Certified correlations of the spin-1 Heisenberg cross-coupled ladder with four-spin exchange

Each cell n ∈ ℤ has spins aₙ and bₙ of length 1 (ħ = 1), and

H = Σₙ [aₙ·aₙ₊₁ + bₙ·bₙ₊₁ + 0.5 [aₙ·bₙ + (aₙ·aₙ₊₁)(bₙ·bₙ₊₁)] + 1.5 (aₙ·bₙ₊₁ + bₙ·aₙ₊₁)].

Bound the mean of O = (aₙ·aₙ₊₁)(bₙ·bₙ₊₁), averaged over n, in every ground state, and then other correlations.

Bounds are rounded outwards (lower ones down, upper ones up). Widths come from the printed bounds.

The spectrum of O runs from −2 to 4. A matrix-product state of bond dimension χ = 48 has energy at most U = −4.9301 per cell. A ground state of H is a trial state for H + tΣₙO, so if that operator's energy is at least L(t), then t⟨O⟩ ≥ L(t) − U.

For t = 0.5, that operator is the sum of the translates of

K = 0.5 a₁·a₂ + 0.5 a₂·a₃ + 0.5 b₁·b₂ + 0.5 b₂·b₃ + 0.34 a₁·b₁ − 0.18 a₂·b₂ + 0.34 a₃·b₃ + 0.75 a₁·b₂ + 0.75 a₂·b₃ + 0.75 b₁·a₂ + 0.75 b₂·a₃ + 0.5 (a₁·a₂)(b₁·b₂) + 0.5 (a₂·a₃)(b₂·b₃).

The lowest sectors of K begin at −4.552 for total spin 0, −4.713 for 1 and −4.724 for 2. So ⟨O⟩ ≥ (−4.724 + 4.9301)/0.5 ≥ 0.412.

For t = −1, take

K = 0.5 a₁·a₂ + 0.5 a₂·a₃ + 0.5 b₁·b₂ + 0.5 b₂·b₃ + (7/12) a₁·b₁ − (2/3) a₂·b₂ + (7/12) a₃·b₃ + 0.75 a₁·b₂ + 0.75 a₂·b₃ + 0.75 b₁·a₂ + 0.75 b₂·a₃ − 0.25 (a₁·a₂)(b₁·b₂) − 0.25 (a₂·a₃)(b₂·b₃).

The lowest sectors of K begin at −6.060 for total spin 0, −6.298 for 1 and −6.586 for 2. So ⟨O⟩ ≤ (−6.586 + 4.9301)/(−1) ≤ 1.656.

Averaged over translations, any state's density matrix on the consecutive sites a₁, b₁, a₂, b₂, a₃, b₃, a₄ (written a₁…a₄) has equal marginals on its first and last five spins. Minimizing the energy over all such matrices, at round values of t picked with hindsight from the optimization below, gives:

t | L(t) | ⟨O⟩
−2 | −8.404 | ≤ 1.737
−1 | −6.585 | ≤ 1.655
−0.5 | −5.791 | ≤ 1.722
0.2 | −4.9344 | ≥ −0.022
0.5 | −4.711 | ≥ 0.438
1 | −4.621 | ≥ 0.309

With t optimized for each side, and shown rounded, the interval closes as follows. Each row rests on separate certificates, which are not printed. Widths are fractions of the operator's spectral range.

best cluster tried of each length, by L(0) | L(0) | best t (lower, upper) | ⟨O⟩ | width | time
a₁…b₂ | −6.077 | 0.983, −1.733 | −0.362 to 3.245 | 60% | 0.6 s
a₁…a₃ | −5.386 | 0.649, −1.2962 | 0.156 to 2.257 | 35% | 0.1 s
a₁…b₃ | −5.140 | 0.598, −0.898 | 0.437 to 1.654 | 20% | 0.2 s
a₁…a₄ | −5.138 | 0.595, −0.905 | 0.451 to 1.653 | 20% | 1 s

Without any U, a₁…a₄ allows −1.619 to 2.427; with U = −3.99999 (χ = 1), −0.616 to 2.128; with U = −4.458 (χ = 2), −0.143 to 1.970; with U = −4.825 (χ = 4), 0.291 to 1.753; with U = −4.893 (χ = 8), 0.391 to 1.692.

The same method bounds other means. The last two columns, from the density matrix that gives L(0) and from the trial state, are uncertified.

operator | spectral range | proved on a₁…a₄ | width | at L(0) | trial state
aₙ·aₙ₊₁ | 3 | −1.255 to −0.588 | 22% | −0.993 | −0.957
aₙ·bₙ | 3 | 0.511 to 1 | 16% | 0.879 | 0.887
aₙ·bₙ₊₁ | 3 | −1.666 to −0.988 | 23% | −1.382 | −1.309
bₙ·aₙ₊₁ | 3 | −1.666 to −0.988 | 23% | −1.382 | −1.309
(aₙ·aₙ₊₁)(bₙ·bₙ₊₁) | 6 | 0.451 to 1.653 | 20% | 1.113 | 0.934
(aₙ·bₙ)² | 3 | 1 to 1.151 | 5.0% | 1.004 | 1.006
(bₙ·aₙ₊₁)² | 3 | 1.899 to 3.077 | 39% | 2.478 | 2.367
bₙ·aₙ₊₂ | 3 | 0.516 to 1 | 16% | 0.880 | 0.770
aₙ·aₙ₊₂ | 3 | 0.662 to 1 | 11% | 0.992 | 0.820

These averages over n have consequences. The term 0.5 aₙ·bₙ has a positive mean energy, at least 0.255.